Two-electron density-matrix bounds for silole (C₄H₆Si), (8e, 8o)

The model geometry is C2v, with these bond lengths in Å: C1–C2, C3–C4 1.34; C1–C4 1.46; Si–C2, Si–C3 1.89; C1–H1, C4–H6 1.08; C2–H2, C3–H5 1.08; Si–H3, Si–H4 1.46. Angles: C3–Si–C2 89°, H3–Si–C2 113°, H2–C2–Si 128°, H1–C1–C2 124°. Dihedrals: C3–Si–C2–C1 0°, H3–Si–C2–C1 about 115°, H2–C2–Si–C3 180°, H1–C1–C2–Si 180°. H is the Coulomb Hamiltonian of 8 electrons in the 8 natural orbitals of a ¹A₁ CASSCF/cc-pVDZ solution, with 18 inner orbitals (10 a₁, 2 b₁, 6 b₂) kept full. This finite model is defined by its integrals in double precision, and its lower bounds say nothing about the continuum.

Orbitals (C2v labels; main atomic weights):
1 (a₁): σ(C1–C2, C3–C4); C1/C4 2p 42%, C2/C3 2p 39%
2 (b₂): σ(C1–C2, C3–C4); C2/C3 2p 39%, C1/C4 2p 33%
3 (b₁): π(C–C); C1/C4 2p 61%, C2/C3 2p 37%
4 (a₂): π(C1–C2, C3–C4); C2/C3 2p 64%, C1/C4 2p 35%
5 (b₁): π*(C1–C2, C3–C4); C2/C3 2p 60%, C1/C4 2p 39%
6 (a₂): π*(C–C); C1/C4 2p 64%, C2/C3 2p 36%
7 (a₁): σ*(C1–C2, C3–C4); C2/C3 2p 29%, C1/C4 2p 25%, C1/C4 2s 22%
8 (b₂): σ*(C1–C2, C3–C4); C1/C4 2p 26%, C2/C3 2p 26%, C1/C4 2s 24%

The determinant Φ with occupations |22220000⟩ lies at −443.8605 hartree. E is H's lowest singlet eigenvalue, in millihartree (mEh) from there, and −E will be called the correlation energy. How closely does each positivity condition bound E, and what does it forbid?

Energy bounds are rounded outwards (lower ones down, upper ones up). The gaps and percentages that follow come from the printed numbers, and are rounded down where marked ≥.

⟨H⟩ is linear in the one- and two-electron density matrices (the moments), so its minimum under conditions that every state obeys is a lower bound, here certified in interval arithmetic. The minimizing moments are called the optimum. With annihilators a, occupations n = a†a and their total N, ⟨B†B⟩ ≥ 0 for any linear combination B of monomials aa (D), a†a† (Q) or a†a (G). For aaa (T1) or a†aa (T2), the three-electron terms cancel in ⟨B†B + BB†⟩ ≥ 0. The moments are spin-invariant, and obey the sum rules ⟨X(N − 8)⟩ = ⟨XS_z⟩ = 0 for X = 1 or a†a. So the 8 electrons form 10 singlet and 18 triplet pairs, as do the 8 holes. The 316 distinct moments fill blocks of these sizes.
operators | A₁ | A₂ | B₁ | B₂
D, Q, spin 0 | 12 | 8 | 8 | 8
D, Q, spin 1 | 4 | 8 | 8 | 8
G, spin 0 | 16 | 16 | 16 | 16
G, spin 1 | 16 | 16 | 16 | 16
T1, spin 1/2 | 42 | 42 | 42 | 42
T1, spin 3/2 | 14 | 14 | 14 | 14
T2, spin 1/2 | 128 | 128 | 128 | 128
T2, spin 3/2 | 56 | 56 | 56 | 56

H couples Φ by V = 133 mEh to a function with occupations |22111100⟩ that lies Δ = 994 above it, so those two alone reach about Δ/2 − √(V² + Δ²/4) = −17. Full CI (468 ¹A₁ functions) gives a state Ψ with the leading weights |22220000⟩ 0.912, |22111100⟩ 0.026, |22202000⟩ 0.020, |22022000⟩ 0.0062, |22200200⟩ 0.0046, |22020200⟩ 0.0039 and occupations 1.984, 1.983, 1.942, 1.911, 0.091, 0.055, 0.018, 0.016. Ψ proves E ≤ −107.4364 and is numerically exact, so a lower bound's gap to that is its own slack. Among cheaper upper bounds, CISD (45 functions) gives −101.3, CISDT (149 functions) gives −101.5 and CISDTQ (319 functions) gives −107.313.

In the ladder, Pauli caps each spin orbital at one electron. An eigenvalue is the least value of a condition's mean square over B with coefficients of norm 1, and the last column has those below −10⁻⁵ of the next two conditions, at each optimum.
conditions | E ≥ | gap | gap over −E | seconds | eigenvalues
D | −5725 | 5617.5636 | 5229% | 0.03 | Q −3.0, G −12
D+Pauli | −3573 | 3465.5636 | 3226% | 0.03 | Q −1.0, G −5.9
DQ | −1028 | 920.5636 | 857% | 0.04 | G −3.0, T1 −0.50
DG | −115.73 | 8.2936 | 7.7% | 0.07 | Q −0.017, T1 −0.017
DQG | −114.09 | 6.6536 | 6.2% | 0.08 | T1 −0.0057, T2 −0.010
DQG+T1 | −109.418 | 1.9816 | 1.8% | 0.2 | T2 −0.0021
DQG+T2 | −107.6246 | 0.1882 | 0.18% | 1.2 | –
DQG+T1+T2 | −107.6246 | 0.1882 | 0.18% | 1.4 | –

D alone lets orbital 2 [σ(C1–C2, C3–C4)] hold 3.99 electrons, and Pauli closes 38% of the D gap.

The D+Pauli optimum violates Q, for example on orbitals 1 [σ(C1–C2, C3–C4)] and 4 [π(C1–C2, C3–C4)]. For B = a†₁↑a†₄↑, B†B = (1−n₁↑)(1−n₄↑) = 1 − n₁↑ − n₄↑ + n₁↑n₄↑ has the mean 0.001 in Ψ, but −0.970 in that optimum. In all, Q closes 73% of the D+Pauli gap. Imposing this inequality alone gives E ≥ −3542, or 1.2% of the gain from Q. All of Q on these 2 orbitals gives E ≥ −3520, or 2.1% of that gain.

The DQ optimum violates G, for example on orbitals 1 [σ(C1–C2, C3–C4)], 3 [π(C–C)], 5 [π*(C1–C2, C3–C4)] and 7 [σ*(C1–C2, C3–C4)]. Take B₁ = a†₅↑a₇↓ and B₂ = a†₃↑a₁↓.
rounded mean of | Ψ | DQ
B₁†B₁ = (1−n₅↑)n₇↓ = n₇↓ − n₅↑n₇↓ | 0.006 | −0.256
B₂†B₂ = n₁↓(1−n₃↑) = n₁↓ − n₁↓n₃↑ | 0.027 | −0.256
B₁†B₂ = a†₇↓a₅↑a†₃↑a₁↓ = a†₃↑a†₇↓a₅↑a₁↓ | −0.005 | 1.241
The last column's −0.256 for B₁ is already impossible, and the cross term makes it worse. For B = B₁ − B₂, ⟨B†B⟩ = −0.256 − 0.256 − 2×1.241 = −2.994, against 0.043 in Ψ. In all, G closes 99.3% of the DQ gap. Imposing this 2×2 block alone gains next to nothing. All of G on these 4 orbitals gains next to nothing.

The DG optimum violates Q, for example on orbitals 2 [σ(C1–C2, C3–C4)] and 3 [π(C–C)]. Take B₁ = a†₃↑a†₃↓ and B₂ = a†₂↑a†₂↓.
rounded mean of | Ψ | DG
B₁†B₁ = (1−n₃↑)(1−n₃↓) = 1 − n₃↑ − n₃↓ + n₃↑n₃↓ | 0.0114 | 0.0113
B₂†B₂ = (1−n₂↑)(1−n₂↓) = 1 − n₂↑ − n₂↓ + n₂↑n₂↓ | 0.0020 | 0.0011
B₁†B₂ = a₃↓a₃↑a†₂↑a†₂↓ = a†₂↑a†₂↓a₃↓a₃↑ | 0.0013 | 0.0075
In the last column the cross term's size exceeds the Cauchy–Schwarz limit √(0.0113×0.0011) = 0.0035. For B = B₁ − 2B₂, ⟨B†B⟩ = 0.0113 + 4×0.0011 − 4×0.0075 = −0.0143, against 0.0142 in Ψ. In all, Q closes 20% of the DG gap. Imposing this 2×2 block alone gains next to nothing. All of Q on these 2 orbitals gains next to nothing.

The DQG optimum violates T1, for example on orbitals 3 [π(C–C)], 5 [π*(C1–C2, C3–C4)] and 6 [π*(C–C)]. For B = a₆↑a₅↑a₃↑ (braces are anticommutators), {B†, B} = n₃↑n₅↑n₆↑ + (1−n₃↑)(1−n₅↑)(1−n₆↑) = 1 − n₃↑ − n₅↑ − n₆↑ + n₃↑n₅↑ + n₃↑n₆↑ + n₅↑n₆↑ has the mean 0.0006 in Ψ, but −0.0017 in that optimum. In all, T1 closes 70% of the DQG gap. Imposing this inequality alone gives E ≥ −114.03, or 1.3% of the gain from T1. All of T1 on these 3 orbitals gives E ≥ −114.03, or 1.3% of that gain.

The DQG optimum violates T2, for example on orbitals 3 [π(C–C)], 4 [π(C1–C2, C3–C4)], 5 [π*(C1–C2, C3–C4)] and 6 [π*(C–C)]. Take B₁ = a†₄↓a₆↑a₃↑ and B₂ = a†₆↓a₆↑a₅↑.
rounded mean of | Ψ | DQG
{B₁†, B₁} = n₃↑(1−n₄↓)n₆↑ + (1−n₃↑)n₄↓(1−n₆↑) = n₄↓ − n₃↑n₄↓ + n₃↑n₆↑ − n₄↓n₆↑ | 0.0141 | 0.0051
{B₂†, B₂} = n₅↑n₆↑(1−n₆↓) + (1−n₅↑)(1−n₆↑)n₆↓ | 0.0052 | 0.0042
{B₁†, B₂} = [n₆↑ + (1−n₆↑)]a†₃↑a†₆↓a₅↑a₄↓ = a†₃↑a†₆↓a₅↑a₄↓ | 0.0052 | 0.0073
In the last column the cross term's size exceeds the Cauchy–Schwarz limit √(0.0051×0.0042) = 0.0046. For B = B₁ − B₂, ⟨B†B + BB†⟩ = 0.0051 + 0.0042 − 2×0.0073 = −0.0053, against 0.0089 in Ψ. In all, T2 closes 97% of the DQG gap. Imposing this 2×2 block alone gives E ≥ −114.03, or 0.9% of the gain from T2. All of T2 on these 4 orbitals gives E ≥ −113.56, or 8.2% of that gain.

T2 closes 91% of the DQG+T1 gap. Its eigenvalue −0.0021 at that optimum belongs to B = 0.29 n₆↑a₃↑ − 0.27 a†₅↑a₆↑a₄↑ − 0.26 a†₄↓a₅↓a₄↑ − 0.24 a†₆↑a₅↑a₄↑ + 0.22 n₆↓a₃↑ + …

The optima's moments, here and above, are uncertified. In this selection, n with no arrow counts both spins, and S is an orbital's spin.
rounded mean of | Ψ | DQG+T1+T2 | DQG+T1 | DQG | DQ
n₁ | 1.984 | 1.983 | 1.983 | 1.982 | 1.000
n₂ | 1.983 | 1.983 | 1.982 | 1.981 | 1.000
n₃ | 1.942 | 1.942 | 1.941 | 1.938 | 1.000
n₄ | 1.911 | 1.911 | 1.908 | 1.894 | 1.000
n₅ | 0.091 | 0.092 | 0.096 | 0.108 | 1.000
n₆ | 0.055 | 0.055 | 0.056 | 0.060 | 1.000
n₇ | 0.018 | 0.018 | 0.018 | 0.019 | 1.000
n₈ | 0.016 | 0.016 | 0.016 | 0.017 | 1.000
a†₅↑a†₅↓a₄↓a₄↑ | −0.137 | −0.138 | −0.138 | −0.177 | 0.000
a†₅↑a†₅↓a₃↓a₃↑ | −0.079 | −0.079 | −0.082 | −0.065 | 0.000
a†₆↑a†₆↓a₄↓a₄↑ | −0.069 | −0.068 | −0.071 | −0.052 | 0.000
S₃·S₄ | −0.019 | −0.019 | −0.018 | −0.012 | 0.000
S₅·S₆ | −0.019 | −0.019 | −0.018 | −0.012 | 0.000

So −107.6246 ≤ E ≤ −107.4364. CISD provably holds at least 101.3/114.09 ≥ 88.7% of the correlation energy by DQG, and 101.3/107.6246 ≥ 94.1% by DQG+T1+T2.